Order of two Bloch levels at Γ in a hexagonal lattice with plane group p6mm

A particle in the infinite continuum has H = −∇² + V, with

V = 0.8 C₁ + 0.4 C₂ + 0.4 C₃ + 0.2 C₄
C₁ = cos x + cos y + cos(x − y)
C₂ = cos(2x − y) + cos(x − 2y) + cos(x + y)
C₃ = cos 2x + cos 2y + cos(2x − 2y)
C₄ = cos(3x − 2y) + cos(3x − y) + cos(2x − 3y) + cos(2x + y) + cos(x − 3y) + cos(x + 2y)

The coordinates are the phases bᵢ·r of the cell's reciprocal basis, so ∇² = ∂x² + ∂x∂y + ∂y², with energies in units of ħ²b₁²/2m. Reciprocal vectors G = (h, j) have integer entries, and |G|² = h² + hj + j².

At Bloch vector k = (0, 0), sector A is even under (x, y) → (x − y, −y), and odd under (−x + y, y). Sector B is odd under (−x, −x + y) and (x, x − y). Bound their lowest levels, E_A and E_B, and Δ = E_B − E_A.

Bounds are rounded outwards (lower ones down, upper ones up). Percentages and bounds on Δ come from the printed numbers.

Term by term V ≥ −(0.8×3 + 0.4×3 + 0.4×3 + 0.2×6) = −6, and subdividing the cell proves V ≥ v = −1.21.

Sector A has symmetrized waves of kinetic energy 1, 3, 3, …, of which 14 are needed.

function | kinetic energy t | mean square
f₁ = sin x + sin(x − y) | 1 | 1
f₂ = sin(2x − y) | 3 | 1/2
f₃ = sin(x − 2y) + sin(x + y) | 3 | 1
f₄ = sin 2x + sin(2x − 2y) | 4 | 1
f₅ = sin(3x − 2y) + sin(3x − y) | 7 | 1
f₆ = sin(2x − 3y) + sin(2x + y) | 7 | 1
f₇ = sin(x − 3y) + sin(x + 2y) | 7 | 1
f₈ = sin 3x + sin(3x − 3y) | 9 | 1
f₉ = sin(4x − 2y) | 12 | 1/2
f₁₀ = sin(2x − 4y) + sin(2x + 2y) | 12 | 1
f₁₁ = sin(4x − 3y) + sin(4x − y) | 13 | 1
f₁₂ = sin(3x − 4y) + sin(3x + y) | 13 | 1
f₁₃ = sin 4x + sin(4x − 4y) | 16 | 1
f₁₄ = sin(5x − 3y) + sin(5x − 2y) | 19 | 1

C₁f₁ = (1/2) f₁ + f₂ + (1/2) f₃ + (1/2) f₄
C₂f₁ = −(1/2) f₁ + (1/2) f₄ + (1/2) f₅ + (1/2) f₆
C₃f₁ = −(1/2) f₁ + (1/2) f₅ + (1/2) f₇ + (1/2) f₈
C₄f₁ = −f₂ − (1/2) f₃ − (1/2) f₄ + (1/2) f₆ − (1/2) f₇ + (1/2) f₈ + f₉ + (1/2) f₁₀ + (1/2) f₁₁ + (1/2) f₁₂
Vf₁ = 0.6 f₂ + 0.3 f₃ + 0.5 f₄ + 0.4 f₅ + 0.3 f₆ + 0.1 f₇ + 0.3 f₈ + 0.2 f₉ + 0.1 f₁₀ + 0.1 f₁₁ + 0.1 f₁₂
C₁f₂ = (1/2) f₁ + (1/2) f₄ + (1/2) f₅
C₂f₂ = (1/2) f₃ + (1/2) f₈ + (1/2) f₉
C₃f₂ = (1/2) f₆ + (1/2) f₁₁
C₄f₂ = −(1/2) f₁ + (1/2) f₇ + (1/2) f₁₂ + (1/2) f₁₃ + (1/2) f₁₄
Vf₂ = 0.3 f₁ + 0.2 f₃ + 0.4 f₄ + 0.4 f₅ + 0.2 f₆ + 0.1 f₇ + 0.2 f₈ + 0.2 f₉ + 0.2 f₁₁ + 0.1 f₁₂ + 0.1 f₁₃ + 0.1 f₁₄

So f₁ has energy θ = 1, and squared couplings (after normalization) w₂ = 0.6²/2 = 0.18, w₃ = 0.3² = 0.09, w₄ = 0.5² = 0.25, w₅ = 0.4² = 0.16, w₆ = 0.3² = 0.09, w₇ = 0.1² = 0.01, w₈ = 0.3² = 0.09, w₉ = 0.2²/2 = 0.02, w₁₀ = 0.1² = 0.01, w₁₁ = 0.1² = 0.01 and w₁₂ = 0.1² = 0.01. Orthogonal to f₁ and f₂, H ≥ t + v ≥ 3 − 1.21 = 1.79. So E = 0.718 is a lower bound if the Schur complement of H − E on f₁ and f₂ is nonnegative. Each other function lowers that by at most the product of its couplings over t + v − E, which leaves [[a, b], [b, c]], with
a = 0.282 − 0.09/1.072 − 0.25/2.072 − 0.26/5.072 − 0.09/7.072 − 0.03/10.072 − 0.02/11.072 ≥ 0.0086
c = 1.141 − 0.04/1.072 − 0.16/2.072 − 0.21/5.072 − 0.04/7.072 − 0.02/10.072 − 0.05/11.072 − 0.01/14.072 − 0.01/17.072 ≥ 0.9716
|b| = |0.3 − 0.06/1.072 − 0.2/2.072 − 0.23/5.072 − 0.06/7.072 − 0.02/10.072 − 0.03/11.072| ≤ 0.089
As a > 0 and ac ≥ b², E_A ≥ 0.718. From above, f₁ + u f₂ has energy (1 + 0.6 u + 1.5 u²)/(1 + 0.5 u²), and u = −0.29 gives E_A ≤ 0.914.

Sector B starts at t = 1, 3, 4, …, of which 14 are needed.

function | t | mean square
g₁ = cos y − cos(x − y) | 1 | 1
g₂ = cos(2x − y) − cos(x + y) | 3 | 1
g₃ = cos 2y − cos(2x − 2y) | 4 | 1
g₄ = cos(3x − y) − cos(2x + y) | 7 | 1
g₅ = cos(3x − 2y) − cos(x + 2y) | 7 | 1
g₆ = cos(2x − 3y) − cos(x − 3y) | 7 | 1
g₇ = cos 3y − cos(3x − 3y) | 9 | 1
g₈ = cos(4x − 2y) − cos(2x + 2y) | 12 | 1
g₉ = cos(4x − y) − cos(3x + y) | 13 | 1
g₁₀ = cos(4x − 3y) − cos(x + 3y) | 13 | 1
g₁₁ = cos(3x − 4y) − cos(x − 4y) | 13 | 1
g₁₂ = cos 4y − cos(4x − 4y) | 16 | 1
g₁₃ = cos(5x − 2y) − cos(3x + 2y) | 19 | 1
g₁₄ = cos(5x − 3y) − cos(2x + 3y) | 19 | 1

C₁g₁ = −(1/2) g₁ − (1/2) g₂ + (1/2) g₃
C₂g₁ = −(1/2) g₁ − (1/2) g₃ − (1/2) g₅ − (1/2) g₆
C₃g₁ = (1/2) g₁ + g₂ − (1/2) g₄ + (1/2) g₆ + (1/2) g₇
C₄g₁ = −(1/2) g₂ − (1/2) g₃ + (1/2) g₄ + (1/2) g₅ − (1/2) g₇ − (1/2) g₈ − (1/2) g₁₀ − (1/2) g₁₁
Vg₁ = −0.4 g₁ − 0.1 g₂ + 0.1 g₃ − 0.1 g₄ − 0.1 g₅ + 0.1 g₇ − 0.1 g₈ − 0.1 g₁₀ − 0.1 g₁₁
C₁g₂ = −(1/2) g₁ − (1/2) g₃ + (1/2) g₄ + (1/2) g₅
C₂g₂ = −(1/2) g₂ − (1/2) g₇ + (1/2) g₈
C₃g₂ = g₁ − (1/2) g₄ + (1/2) g₆ + (1/2) g₉ + (1/2) g₁₀
C₄g₂ = −(1/2) g₁ + g₃ − (1/2) g₅ − (1/2) g₆ − (1/2) g₉ + (1/2) g₁₁ − (1/2) g₁₂ + (1/2) g₁₃ + (1/2) g₁₄
Vg₂ = −0.1 g₁ − 0.2 g₂ − 0.2 g₃ + 0.2 g₄ + 0.3 g₅ + 0.1 g₆ − 0.2 g₇ + 0.2 g₈ + 0.1 g₉ + 0.2 g₁₀ + 0.1 g₁₁ − 0.1 g₁₂ + 0.1 g₁₃ + 0.1 g₁₄

Here θ = 1 − 0.4 = 0.6, and w₂ = 0.1² = 0.01, w₃ = 0.1² = 0.01, w₄ = 0.1² = 0.01, w₅ = 0.1² = 0.01, w₇ = 0.1² = 0.01, w₈ = 0.1² = 0.01, w₁₀ = 0.1² = 0.01 and w₁₁ = 0.1² = 0.01. Keeping g₁ and g₂, with E = 0.5849 below 4 − 1.21:
a = 0.0151 − 0.01/2.2051 − 0.02/5.2051 − 0.01/7.2051 − 0.01/10.2051 − 0.02/11.2051 ≥ 0.00256
c = 2.2151 − 0.04/2.2051 − 0.14/5.2051 − 0.04/7.2051 − 0.04/10.2051 − 0.06/11.2051 − 0.01/14.2051 − 0.02/17.2051 ≥ 2.15337
|b| = |−0.1 + 0.02/2.2051 + 0.05/5.2051 + 0.02/7.2051 + 0.02/10.2051 + 0.03/11.2051| ≤ 0.07392
As a > 0 and ac ≥ b², E_B ≥ 0.5849. From above, g₁ + u g₂ has energy (0.6 − 0.2 u + 2.8 u²)/(1 + u²), and u = 0.045 gives E_B ≤ 0.5955.

So far −0.3291 ≤ Δ ≤ −0.1225, which already puts B lower. Now let P project on a sector's n functions of least kinetic energy, listed above or not. Ritz's upper bound ignores the rest. Schur's lower bound keeps the couplings to them, but lowers V to −1.21 among them. Aronszajn's lowers W = V + 1.21 ≥ 0 to WP(PWP)⁻¹PW, and also bounds the second level, which Temple's inequality needs.

sector | n | Ritz (upper) | Schur | Aronszajn | Temple | (upper − best lower)/splitting | time
A | 1 | 1.00 | 0.59 | 0.68 | −0.17 | 132% | 3 ms
A | 3 | 0.884 | 0.776 | 0.805 | 0.702 | 33% | 3 ms
A | 7 | 0.8352 | 0.8305 | 0.8307 | 0.8135 | 1.9% | 3 ms
A | 17 | 0.831145 | 0.831088 | 0.831090 | 0.830533 | 0.023% | 4 ms
A | 39 | 0.83109312 | 0.83109310 | 0.83109309 | 0.83109279 | 8.2×10⁻⁶% | 5 ms
B | 1 | 0.600 | 0.579 | 0.579 | 0.533 | 8.7% | 3 ms
B | 3 | 0.5929 | 0.5870 | 0.5874 | 0.5724 | 2.3% | 3 ms
B | 7 | 0.5902 | 0.5882 | 0.5883 | 0.5806 | 0.78% | 3 ms
B | 18 | 0.5884471 | 0.5884443 | 0.5884444 | 0.5884155 | 0.0011% | 3 ms

Hence −0.24264872 ≤ Δ ≤ −0.24264600, and B is lower. Among all the levels at this k (uncertified), E_A is shared by bands 5 and 6 and E_B is shared by bands 3 and 4.

First-order perturbation theory gives Δ = −0.4. Second order gives 1 − 0.27/2 − 0.25/3 − 0.26/6 − 0.09/8 − 0.03/11 − 0.02/12 ≈ 0.7227 for A, which is provably too low, by about 45% of |Δ|. For B it gives 0.6 − 0.01/2 − 0.01/3 − 0.02/6 − 0.01/8 − 0.01/11 − 0.02/12 ≈ 0.5845, which is provably too low, by about 1.6% of |Δ|.

Against E_B ≈ 0.588445 (from a more precise calculation), at n = 7 the Ritz value, 0.590129, is 0.001684 too high and the Schur bound, 0.588250, is 0.000195 too low. The omitted part of the state has mean kinetic energy 13 and mean potential −0.009 (uncertified), where the bound assumes −1.21. Giving every omitted function the least of their kinetic energies, 12, makes the Schur bound 0.588104, which multiplies its error by 1.7. Using the floor −6 instead makes the Schur bound 0.586749, which multiplies its error by 8.7.